Borromean windows of AABB and its parts, in Morse wells

Particles move in the three-dimensional continuum at zero total momentum, with H = Σkᵢpᵢ² + gΣxᵢⱼ v(rᵢⱼ), p = −i∇ and v(r) = 2 exp(−2r) − exp(−r). Here k = ħ²/2m is 1 for A and 1/5 for B, and x is 0.83 for AA, 1 for AB and 0.33 for BB. Like particles are bosons. For AAB, ABB and AABB, numbered as written, bound the critical g above which H has negative spectrum. Which can be bound while none of their parts is?

Bounds are rounded outwards (lower ones down, upper ones up), which can only narrow a proved window. The table's ratios come from the printed bounds, and are also rounded outwards.

Counting nodes at zero energy shows that p² + gv first binds at g₀ ∈ [2.3818, 2.3819]. So a pair binds at g₀(kᵢ + kⱼ)/x, which is in [5.739, 5.740] for AA, [2.858, 2.859] for AB and [2.887, 2.888] for BB.
If the kinetic energy T is at least Σaᵢⱼpᵢⱼ², with each pᵢⱼ conjugate to rᵢⱼ, then H ≥ 0 for g ≤ g₀ min(a/x). The naive shares (kᵢ + kⱼ)/(number of bodies − 1) drop each pair's overall motion, and Hall and Post's (kᵢ + kⱼ)(mᵢ + mⱼ)/Σm do not. Better still, take a simplex with squared edges Dᵢⱼ, put (Dⱼₗ − Dᵢₗ)/2Dᵢⱼ of each spectator's pₗ into pᵢⱼ, match T whenever pᵢ = −pⱼ and the rest vanish, and tune D until a is nearly proportional to x. Shares and their equations are exact rationals, used unrounded, and decimals of a/x are rounded down. In the other direction, a trial state has negative energy above g = ⟨T⟩/⟨−Σxv⟩.

AAB. For AA and AB, the naive a/x = (1.204, 3/5) gives 1.429, and Hall and Post's (0.6884, 36/35) gives 1.639. Edges D₁₂ = 19 and D₁₃ = 12 give p₁₂ = (p₁ − p₂)/2 and p₁₃ = (p₁ − p₃)/2 − (7/24)p₂. Matching needs
a₁₂ + 1.2535 a₁₃ ≈ 2
(1/4) a₁₂ + 1.0434 a₁₃ ≈ 1.2
so T ≈ 0.7981 p₁₂² + 0.9589 (p₁₃² + p₂₃²). Now a/x ≥ (0.9615, 0.9588), and nothing binds up to 2.283.

ABB. For AB and BB, the naive a/x = (3/5, 20/33) gives 1.429, and Hall and Post's (0.6545, 1.101) gives 1.558. Edges D₁₂ = 13 and D₂₃ = 8 give p₁₂ = (p₁ − p₂)/2 − (5/26)p₃ and p₂₃ = (p₂ − p₃)/2. Matching needs
(250/169) a₁₂ + (1/4) a₂₃ = 6/5
(32/169) a₁₂ + a₂₃ = 2/5
so T = (169/220) (p₁₂² + p₁₃²) + (14/55) p₂₃². Now a/x ≥ (0.7681, 0.7713), and nothing binds up to 1.829.

AABB. For AA, AB and BB, the naive a/x = (0.8032, 2/5, 0.4040) gives 0.952, and Hall and Post's (0.4016, 3/5, 1.010) gives 0.956. Edges D₁₂ = 100, D₁₃ = 66 and D₃₄ = 36 give p₁₂ = (p₁ − p₂)/2, p₁₃ = (p₁ − p₃)/2 − (17/66)p₂ − (5/22)p₄ and p₃₄ = (p₃ − p₄)/2. Matching needs
a₁₂ + 2.2957 a₁₃ ≈ 2
(1/4) a₁₂ + 1.5886 a₁₃ + (1/4) a₃₄ ≈ 1.2
0.2975 a₁₃ + a₃₄ ≈ 0.4
so T ≈ 0.5352 p₁₂² + 0.6381 (p₁₃² + p₁₄² + p₂₃² + p₂₄²) + 0.2102 p₃₄². Now a/x ≥ (0.6447, 0.6380, 0.6368), and nothing binds up to 1.516.

Sums of correlated Gaussians (their number and time in brackets) give upper bounds. The last column is the critical g relative to the g at which one of the cluster's pairs first binds, so it is at most 1.
cluster | critical g ≥ | ≤, small basis | ≤, large basis | ratio
AAB | 2.283 | 2.690 (8, 0.2 s) | 2.668 (32, 1.6 s) | [0.798, 0.934]
ABB | 1.829 | 2.206 (8, 0.2 s) | 2.190 (32, 1.5 s) | [0.639, 0.767]
AABB | 1.516 | 1.918 (10, 0.7 s) | 1.909 (48, 18 s) | [0.530, 0.668]
AAB is bound with no bound part for 2.668 < g ≤ 2.858. ABB is bound with no bound part for 2.190 < g ≤ 2.858. AABB has negative spectrum before any pair does, but ABB is only excluded up to 1.829, so which of them binds first is undecided.